Forces and potentials from energy bounds for ¹Σg⁺, ³Σu⁺ and ¹Σu⁺ in Li₂H₂⁶⁺ (line, R = 1.25 bohr)

Two electrons move in the continuum around fixed nuclei: Li(1), H(1), H(2) and Li(2) lie on a line in that order, with spacing R, where R = 1.25. In atomic units Ĥ = h₁ + h₂ + 1/r₁₂, with h = −∇²/2 − 3/r_Li(1) − 1/r_H(1) − 1/r_H(2) − 3/r_Li(2). Energies omit the nuclear repulsion, 1/1.25 + 2·3/1.25 + 2·3/2.5 + 9/3.75 = 10.4. The point group is D∞h, of whose rotations about the z axis only multiples of 45° are used to sort the states. In each of the sectors ¹Σg⁺ (totally symmetric), ³Σu⁺ (transforming like z) and ¹Σu⁺, the levels are E₀ ≤ E₁ ≤ …, with each multiplet counted once. What does an enclosure of E₀ prove about the exact state?

Bounds are rounded outwards (lower ones and ρ down, upper ones up), and the factor 2λ + 2c − s is rounded up. Relative widths come from the printed numbers.

Certified lower bounds on the levels of h include −6.544 (1σg), −6.535 (1σu), −4.397 (2σg) and −3.439 (2σu). Their sums bound the levels of Ĥ, as the repulsion is positive. Bazley's projection, 1/r₁₂ ≥ (Q r₁₂ Q)⁻¹ with Q spanned by the pairs of 41 orbitals, restores part of it:

sector | some low configurations without repulsion | Bazley's E₀ ≥ | Bazley's E₁ ≥
¹Σg⁺ | (1σg)² −13.088, (1σu)² −13.070, 1σg 2σg −10.941 | −12.802 | −11.544
³Σu⁺ | 1σg 1σu −13.079, 1σu 2σg −10.932, 1σg 2σu −9.983 | −12.802 | −10.413
¹Σu⁺ | 1σg 1σu −13.079, 1σu 2σg −10.932, 1σg 2σu −9.983 | −11.544 | −10.365

A normalized ψ of K correlated Gaussians has λ = ⟨Ĥ⟩ and r = (Ĥ − λ)ψ. Even with half its kinetic energy, h is certified to stay above −14. So with T the electrons' kinetic energy and any s > 0, Ĥ + c ≥ (T + s)/2 for c = 28 + s/2. Given ρ ≤ E₁ and μ ≥ ⟨r|(Ĥ + c)⁻¹|r⟩, the weighted Temple inequality bounds λ − E₀ by ε = μ(ρ + c)/(ρ − λ). Where Bazley's bound on E₀ is closer, ε is the distance to that. The part χ of ψ orthogonal to the exact state lies above ρ and has ⟨χ|Ĥ − E₀|χ⟩ ≤ ε, so ‖χ‖² ≤ b = ε/(ρ − λ) and ⟨χ|T|χ⟩ ≤ τ = 2ε + (2λ + 2c − s)b. By hydrogen's inequality ⟨χ|1/r|χ⟩ ≤ ‖χ‖‖∇χ‖, its 1/r₁₂ is at most √(bτ), and its Σ1/r over both electrons twice that. For an operator A ≥ 0, √⟨A⟩ obeys the triangle inequality, so the exact mean lies between the two values (√⟨ψ|A|ψ⟩ ± √⟨χ|A|χ⟩)², once the larger is divided by 1 − b. Each step is rounded outwards, with μ covering the rounding of λ, and each ± has one more unit in its last digit for the rounding of the root before it.

¹Σg⁺ has ρ = −11.544, s = 5 and c = 30.5. Some smaller bases give:

K | λ | μ | ε | b | τ | √(T in ψ) ± √τ | exact T
16 | −12.7925 | 0.00274 | 0.0095 | 0.00761 | 0.251 | 2.973 ± 0.502 | [6.1, 12.2]
32 | −12.79356 | 0.000306 | 0.00465 | 0.00373 | 0.123 | 2.973 ± 0.352 | [6.8, 11.1]
64 | −12.793688 | 2.75×10⁻⁵ | 0.000418 | 0.000335 | 0.0111 | 2.973 ± 0.107 | [8.2, 9.5]

At K = 128 (24 s), λ = −12.7936986 and μ = 1.67×10⁻⁶. Rounding up, ε = 0.0000254, b = 0.0000254/1.2496986 = 2.04×10⁻⁵, τ = 2·0.0000254 + 30.42·2.04×10⁻⁵ = 0.000672 and √(bτ) = 0.000118.

A | mean in ψ | its root ± √(bound in χ) | exact mean | relative width
T | 8.83669 | 2.9727 ± 0.0261 | [8.68, 9.00] | 3.6%
1/r₁₂ | 0.27711 | 0.5264 ± 0.0110 | [0.265, 0.289] | 8.7%
Σ1/r_Li(1) | 3.23020 | 1.7973 ± 0.0155 | [3.17, 3.29] | 3.7%
Σ1/r_H(1) | 1.26315 | 1.1239 ± 0.0155 | [1.228, 1.299] | 5.6%

³Σu⁺ has ρ = −10.413, s = 5 and c = 30.5. Some smaller bases give:

K | λ | μ | ε | b | τ | √(T in ψ) ± √τ | exact T
16 | −12.7924 | 0.00277 | 0.0096 | 0.00404 | 0.143 | 2.973 ± 0.380 | [6.7, 11.3]
32 | −12.79350 | 0.000280 | 0.00237 | 0.000996 | 0.0351 | 2.973 ± 0.189 | [7.7, 10.1]
64 | −12.793617 | 1.94×10⁻⁵ | 0.000164 | 6.89×10⁻⁵ | 0.00243 | 2.9729 ± 0.0494 | [8.54, 9.14]

At K = 128 (21 s), λ = −12.7936243 and μ = 1.39×10⁻⁶. Rounding up, ε = 0.0000118, b = 0.0000118/2.3806243 = 4.96×10⁻⁶, τ = 2·0.0000118 + 30.42·4.96×10⁻⁶ = 0.000175 and √(bτ) = 2.95×10⁻⁵.

A | mean in ψ | its root ± √(bound in χ) | exact mean | relative width
T | 8.83799 | 2.9729 ± 0.0134 | [8.75, 8.92] | 1.9%
1/r₁₂ | 0.277032 | 0.52634 ± 0.00545 | [0.271, 0.283] | 4.3%
Σ1/r_Li(1) | 3.230436 | 1.79734 ± 0.00770 | [3.202, 3.259] | 1.8%
Σ1/r_H(1) | 1.263016 | 1.12384 ± 0.00770 | [1.245, 1.281] | 2.9%

¹Σu⁺ has ρ = −10.365, s = 5 and c = 30.5. Some smaller bases give:

K | λ | μ | ε | b | τ | √(T in ψ) ± √τ | exact T
32 | −11.4055 | 0.00165 | 0.0320 | 0.0308 | 1.09 | 2.64 ± 1.06 | [2, 15]
64 | −11.40620 | 0.000179 | 0.00347 | 0.00334 | 0.118 | 2.643 ± 0.345 | [5.2, 9.0]
128 | −11.406275 | 1.57×10⁻⁵ | 0.000304 | 0.000292 | 0.0103 | 2.643 ± 0.103 | [6.4, 7.6]

At K = 256 (77 s), λ = −11.4062807 and μ = 2.11×10⁻⁶. Rounding up, ε = 0.0000409, b = 0.0000409/1.0412807 = 3.93×10⁻⁵, τ = 2·0.0000409 + 33.19·3.93×10⁻⁵ = 0.00139 and √(bτ) = 0.000234.

A | mean in ψ | its root ± √(bound in χ) | exact mean | relative width
T | 6.98336 | 2.6426 ± 0.0374 | [6.78, 7.19] | 5.9%
1/r₁₂ | 1.48320 | 1.2179 ± 0.0154 | [1.446, 1.522] | 5.1%
Σ1/r_Li(1) | 2.86532 | 1.6927 ± 0.0218 | [2.79, 2.94] | 5.2%
Σ1/r_H(1) | 1.34046 | 1.1578 ± 0.0218 | [1.29, 1.40] | 8.2%

The total energy E is E₀ ∈ [λ − ε, λ] plus the centres' own 10.4. The virial theorem gives the force on a uniform stretch, −R dE/dR = E + ⟨T⟩:

state | E | E + ⟨T⟩ | dE/dR | the frame tends to
¹Σg⁺ | [−2.3938, −2.3936] | [6.2862, 6.6064] | [−5.29, −5.02] | expand
³Σu⁺ | [−2.3937, −2.3936] | [6.3563, 6.5264] | [−5.23, −5.08] | expand
¹Σu⁺ | [−1.0064, −1.0062] | [5.7736, 6.1838] | [−4.95, −4.61] | expand

The exact means are ordered (with chains of overlapping ones in braces) as follows.
T: ¹Σu⁺ < {¹Σg⁺, ³Σu⁺}
1/r₁₂: {¹Σg⁺, ³Σu⁺} < ¹Σu⁺
Σ1/r_Li(1): ¹Σu⁺ < {¹Σg⁺, ³Σu⁺}
Σ1/r_H(1): {¹Σg⁺, ³Σu⁺, ¹Σu⁺}, where ³Σu⁺ lies below ¹Σu⁺